Is the CCSD density matrix that of any state? H₂CNCN with its H1–C1–N1–C2 dihedral at 140°, (8e, 7o)

The model geometry is planar Cs, with these bond lengths in Å: C1–N1 1.23; C2–N1 1.30; C2–N2 1.15; C1–H1 1.08; C1–H2 1.09. Angles: N1–C2–N2 180°, C2–N1–C1 135°, H1–C1–N1 119°, H2–C1–N1 124°. Dihedral: C2–N1–C1–H1 180°. From there the two halves turn rigidly about C1–N1, until the dihedral H1–C1–N1–C2 is 140°. H is the Coulomb Hamiltonian of 8 electrons in the 7 natural orbitals of a singlet CASSCF/cc-pVDZ solution, with 10 inner orbitals kept full. This finite model is defined by its integrals in double precision, and its lower bounds say nothing about the continuum.

Orbitals (main atomic weights):
1: on N2; N2 2s 55%, N2 2p 40%
2: π(C2–N1, C2–N2); C2 2p 44%, N2 2p 32%
3: π(C2–N2); N2 2p 58%, C2 2p 38%
4: π(C1–N1); N1 2p 37%, C1 2p 35%
5: π*(C1–N1); C1 2p 49%, N1 2p 21%
6: π*(C2–N2); C2 2p 50%, N2 2p 41%
7: π*(C2–N1, C2–N2); C2 2p 43%, N2 2p 30%

The determinant Φ with occupations |2222000⟩ lies at −185.7361 hartree. E is H's lowest singlet eigenvalue, in millihartree (mEh) from there, and −E will be called the correlation energy. Which positivity conditions do the CCSD moments break, and does that take the CCSD energy below E?

Energy bounds are rounded outwards (lower ones down, upper ones up), and the Hartree–Fock, MP2, CCSD and CCSD(T) energies towards E. The bounds' gaps, and the percentages that follow, come from the printed numbers.

⟨H⟩ is linear in the one- and two-electron density matrices (the moments), so its minimum under conditions that every state obeys is a lower bound, here certified in interval arithmetic. The minimizing moments are called the optimum. With annihilators a, occupations n = a†a and their total N, ⟨B†B⟩ ≥ 0 for any linear combination B of monomials aa (D), a†a† (Q) or a†a (G). For aaa (T1) or a†aa (T2), the three-electron terms cancel in ⟨B†B + BB†⟩ ≥ 0. The moments are spin-invariant, and obey the sum rules ⟨X(N − 8)⟩ = ⟨XS_z⟩ = 0 for X = 1 or a†a.

Full CI (490 singlet functions) gives a state Ψ with the leading weights |2222000⟩ 0.902, |2220200⟩ 0.025, |2121101⟩ 0.012, |2202020⟩ 0.010, |2112110⟩ 0.0053, |2112011⟩ 0.0049. Ψ proves E ≤ −115.222 and is numerically exact, so a lower bound's gap to that is its own slack. MP2, CCSD (iterated from the CISD amplitudes) and CCSD(T) are floating-point values for the same H, on the restricted Hartree–Fock solution that Φ relaxes to. Its HOMO–LUMO gap is 0.57 hartree. In mEh from Φ, it lies at −0.505, MP2 at −88.449, CCSD at −113.724 and CCSD(T) at −114.366.

The CCSD moments are symmetrized matrix elements between its left (Λ) and right states. They obey the sum rules and give its energy, but since the two states differ, squares need not be positive. Like the optima, they are uncertified. In this selection, n with no arrow counts both spins, and S is an orbital's spin.
rounded mean of | Ψ | CCSD | DQG+T1+T2 | DQG
n₁ | 1.993 | 1.994 | 1.993 | 1.989
n₂ | 1.948 | 1.950 | 1.947 | 1.943
n₃ | 1.946 | 1.948 | 1.944 | 1.939
n₄ | 1.910 | 1.913 | 1.910 | 1.904
n₅ | 0.092 | 0.090 | 0.093 | 0.107
n₆ | 0.058 | 0.055 | 0.060 | 0.062
n₇ | 0.053 | 0.051 | 0.054 | 0.057
a†₅↑a†₅↓a₄↓a₄↑ | −0.156 | −0.155 | −0.156 | −0.171
a†₆↑a†₆↓a₃↓a₃↑ | −0.103 | −0.103 | −0.105 | −0.109
a†₇↑a†₇↓a₂↓a₂↑ | −0.057 | −0.058 | −0.058 | −0.083
S₅·S₇ | −0.013 | −0.013 | −0.013 | −0.009
S₂·S₄ | −0.012 | −0.012 | −0.012 | −0.006

An eigenvalue is the least value of a condition's mean square over B with coefficients of norm 1. For the CCSD moments:
condition | eigenvalue | its operator B
D | −0.00017 | 0.56 a₆↓a₆↑ + 0.42 a₇↓a₅↑ − 0.42 a₇↑a₅↓ − 0.36 a₇↓a₆↑ + 0.36 a₇↑a₆↓ + …
Q | −0.00020 | 0.59 a†₂↑a†₂↓ − 0.52 a†₃↑a†₃↓ − 0.42 a†₂↑a†₄↓ + 0.42 a†₂↓a†₄↑ + …
G | −0.00025 | 0.44 a†₂↑a₅↑ − 0.44 a†₂↓a₅↓ + 0.42 a†₄↑a₇↑ − 0.42 a†₄↓a₇↓ − 0.21 a†₂↑a₇↑ + …
T1 | −0.00018 | 0.48 a₆↓a₆↑a₁↑ − 0.42 a₇↓a₆↑a₁↑ + 0.39 a₇↑a₆↓a₁↑ + 0.33 a₇↓a₅↑a₁↑ − 0.32 a₇↑a₅↓a₁↑ + …
T2 | −0.00056 | 0.35 n₅↑a₄↑ + 0.32 n₅↓a₄↑ + 0.27 n₇↑a₄↑ + 0.26 n₇↓a₄↑ + 0.21 a†₇↓a₅↓a₂↑ + …

CCSD violates D, for example on orbitals 2 [π(C2–N1, C2–N2)], 3 [π(C2–N2)], 4 [π(C1–N1)], 6 [π*(C2–N2)] and 7 [π*(C2–N1, C2–N2)]. Take B₁ = a₃↑a₂↑, B₂ = a₄↑a₃↑ and B₃ = a₇↑a₆↑.
rounded mean of | Ψ | CCSD
B₁†B₁ = n₂↑n₃↑ | 0.95022 | 0.95114
B₂†B₂ = n₃↑n₄↑ | 0.93063 | 0.93147
B₃†B₃ = n₆↑n₇↑ | 0.00315 | 0.00190
B₁†B₂ = −n₃↑a†₂↑a₄↑ | 0.00178 | 0.00187
B₁†B₃ = a†₂↑a†₃↑a₇↑a₆↑ | −0.03382 | −0.03245
B₂†B₃ = a†₃↑a†₄↑a₇↑a₆↑ | −0.02945 | −0.02810
For B = B₁ + B₂ + 29B₃, the last column gives ⟨B†B⟩ = 0.95114 + 0.93147 + 841×0.00190 + 2×0.00187 − 58×0.03245 − 58×0.02810 = −0.02765, against 0.86390 in Ψ.

CCSD violates Q, for example on orbitals 2 [π(C2–N1, C2–N2)], 4 [π(C1–N1)], 5 [π*(C1–N1)], 6 [π*(C2–N2)] and 7 [π*(C2–N1, C2–N2)]. Take B₁ = a†₅↑a†₇↑, B₂ = a†₅↑a†₆↑ and B₃ = a†₂↑a†₄↑.
rounded mean of | Ψ | CCSD
B₁†B₁ = (1−n₅↑)(1−n₇↑) = 1 − n₅↑ − n₇↑ + n₅↑n₇↑ | 0.929069 | 0.930159
B₂†B₂ = (1−n₅↑)(1−n₆↑) = 1 − n₅↑ − n₆↑ + n₅↑n₆↑ | 0.927707 | 0.928793
B₃†B₃ = (1−n₂↑)(1−n₄↑) = 1 − n₂↑ − n₄↑ + n₂↑n₄↑ | 0.001406 | 0.000348
B₁†B₂ = −(1 − n₅↑)a†₆↑a₇↑ | −0.000406 | −0.000413
B₁†B₃ = a₇↑a₅↑a†₂↑a†₄↑ = a†₂↑a†₄↑a₇↑a₅↑ | −0.016497 | −0.016605
B₂†B₃ = a₆↑a₅↑a†₂↑a†₄↑ = a†₂↑a†₄↑a₆↑a₅↑ | −0.007935 | −0.007937
For B = 2B₁ + B₂ + 100B₃, the last column gives ⟨B†B⟩ = 4×0.930159 + 0.928793 + 10000×0.000348 − 4×0.000413 − 400×0.016605 − 200×0.007937 = −0.101623, against 10.516559 in Ψ.

The lower bounds L are:
conditions | L | gap over −E | seconds
DQ | −505.480 | 339% | 0.4
DQG | −121.988 | 5.9% | 0.6
DQG+T1 | −118.332 | 2.7% | 1.4
DQG+T1+T2 | −115.966 | 0.65% | 11
Each comes with an identity ⟨H⟩ − L = a sum of squares, which holds for any moments that obey the sum rules. Split by condition, the certificates found give, in mEh:
certificate | moments | D | Q | G | T1 | T2 | rounding | ⟨H⟩ − L
DQ | Ψ | 100.863 | 289.394 | – | – | – | 0.001 | 390.258
DQ | CCSD | 100.737 | 291.019 | – | – | – | 0.000 | 391.756
DQG | Ψ | 0.699 | 1.079 | 4.987 | – | – | 0.001 | 6.766
DQG | CCSD | 0.646 | 1.252 | 6.366 | – | – | 0.000 | 8.264
DQG+T1 | Ψ | 0.143 | 0.196 | 1.808 | 0.963 | – | 0.000 | 3.110
DQG+T1 | CCSD | 0.037 | 0.236 | 3.591 | 0.744 | – | 0.000 | 4.608
DQG+T1+T2 | Ψ | 0.001 | 0.006 | 0.410 | 0.000 | 0.325 | 0.002 | 0.744
DQG+T1+T2 | CCSD | 0.011 | 0.092 | 1.212 | 0.000 | 0.928 | −0.001 | 2.242

CCSD is at least 1.498 mEh above E (about 1.3% of −E), although no state has its moments. CCSD(T) is at least 0.856 mEh above E (about 0.74% of −E). MP2 is at least 26.773 mEh above E (about 23% of −E).